Five impenetrable particles of unequal masses

Point particles of masses 1, 6, 1, 3 and 3 keep that order in a hard box of length 1. H = −Σ(1/mᵢ)∂ᵢ², and ψ vanishes at every contact, so this is a billiard in a 5-simplex. Bound its ground energy E, in units of π².

Bounds are rounded outwards (lower ones down, upper ones up). Percentages come from the printed bounds.

Equal masses m are free fermions with E = 55/m, and adding mass lowers E, so 55/6 ≤ E ≤ 55.

Let s₀, …, s₅ be the gaps. Their product φ is positive, and its local energy Hφ/φ, whose minimum is a lower bound (Barta), is 2/(s₀s₁) + 1/(3s₁s₂) + 2/(s₂s₃) + 2/(3s₃s₄) + 2/(3s₄s₅). Apply AM–GM with the weights (8, 1, 7, 3, 5)/24. The resulting monomial is least at s = (8, 9, 8, 10, 8, 5)/48, so π²E ≥ 8×24³/(5⁵·6¹·7⁷·8³²·9¹²·10¹⁰·15⁵)^(1/24), or E ≥ 19.14.

Dropping the kinetic energy of every (k + 1)-th particle turns it into a wall that may stand anywhere. A block between walls costs e/length², and by Hölder the blocks together cost at least (Σ∛e)³. Unequal blocks are triangles and tetrahedra, certified by finite elements. Their e and all cube roots are rounded down.

k | frozen particles | blocks' masses and e | cost
1 | 1, 3, 5 | (6) 1/6; (3) 1/3 | (0.550 + 0.693)³ ≥ 1.920
1 | 2, 4 | (1) 1; (1) 1; (3) 1/3 | (1 + 1 + 0.693)³ ≥ 19.53
2 | 1, 4 | (6, 1) 2.475; (3) 1/3 | (1.352 + 0.693)³ ≥ 8.552
2 | 2, 5 | (1) 1; (1, 3) 3.111 | (1 + 1.459)³ ≥ 14.86
2 | 3 | (1, 6) 2.475; (3, 3) 5/3 | (1.352 + 1.185)³ ≥ 16.32
3 | 1, 5 | (6, 1, 3) 5.925 | (1.809)³ ≥ 5.919
3 | 2 | (1) 1; (1, 3, 3) 7.330 | (1 + 1.942)³ ≥ 25.46
3 | 3 | (1, 6) 2.475; (3, 3) 5/3 | (1.352 + 1.185)³ ≥ 16.32
3 | 4 | (1, 6, 1) 9.806; (3) 1/3 | (2.140 + 0.693)³ ≥ 22.73

Each particle moves in k of its k + 1 rows, so E ≥ 1.920 + 19.53 ≥ 21.45, E ≥ (8.552 + 14.86 + 16.32)/2 ≥ 19.86 and E ≥ (5.919 + 25.46 + 16.32 + 22.73)/3 ≥ 23.47. From above, try Πsᵃ, with a power a for each gap.

gap | adjacent Σ1/m | a | Σ(1/m)/(2a − 1) | mean s
s₀ | 1 | 3/2 | 1/2 | 4/22.5 = 0.178
s₁ | 1 + 1/6 = 7/6 | 3/2 | 7/12 | 4/22.5 = 0.178
s₂ | 1/6 + 1 = 7/6 | 3/2 | 7/12 | 4/22.5 = 0.178
s₃ | 1 + 1/3 = 4/3 | 3/2 | 2/3 | 4/22.5 = 0.178
s₄ | 1/3 + 1/3 = 2/3 | 5/4 | 4/9 | 3.5/22.5 = 0.156
s₅ | 1/3 | 1 | 1/3 | 3/22.5 = 0.133

With Σ(2a + 1) = 22.5 and the fourth column's sum, Dirichlet's integral gives π²E ≤ 21.5×20.5×(28/9)/4. A polynomial factor improves on it:

degree | terms | E ≤ | excess over 25.46 | time
0 | 1 | 34.74 | 36% | 5 ms
1 | 6 | 34.44 | 35% | 5 ms
2 | 21 | 31.27 | 23% | 6 ms
3 | 56 | 30.60 | 20% | 9 ms

So 25.46 ≤ E ≤ 30.60, where the lower bound is the cost of freezing particle 2, since each row is a bound by itself. The last trial state has the mean gaps (0.170, 0.180, 0.184, 0.191, 0.153, 0.122).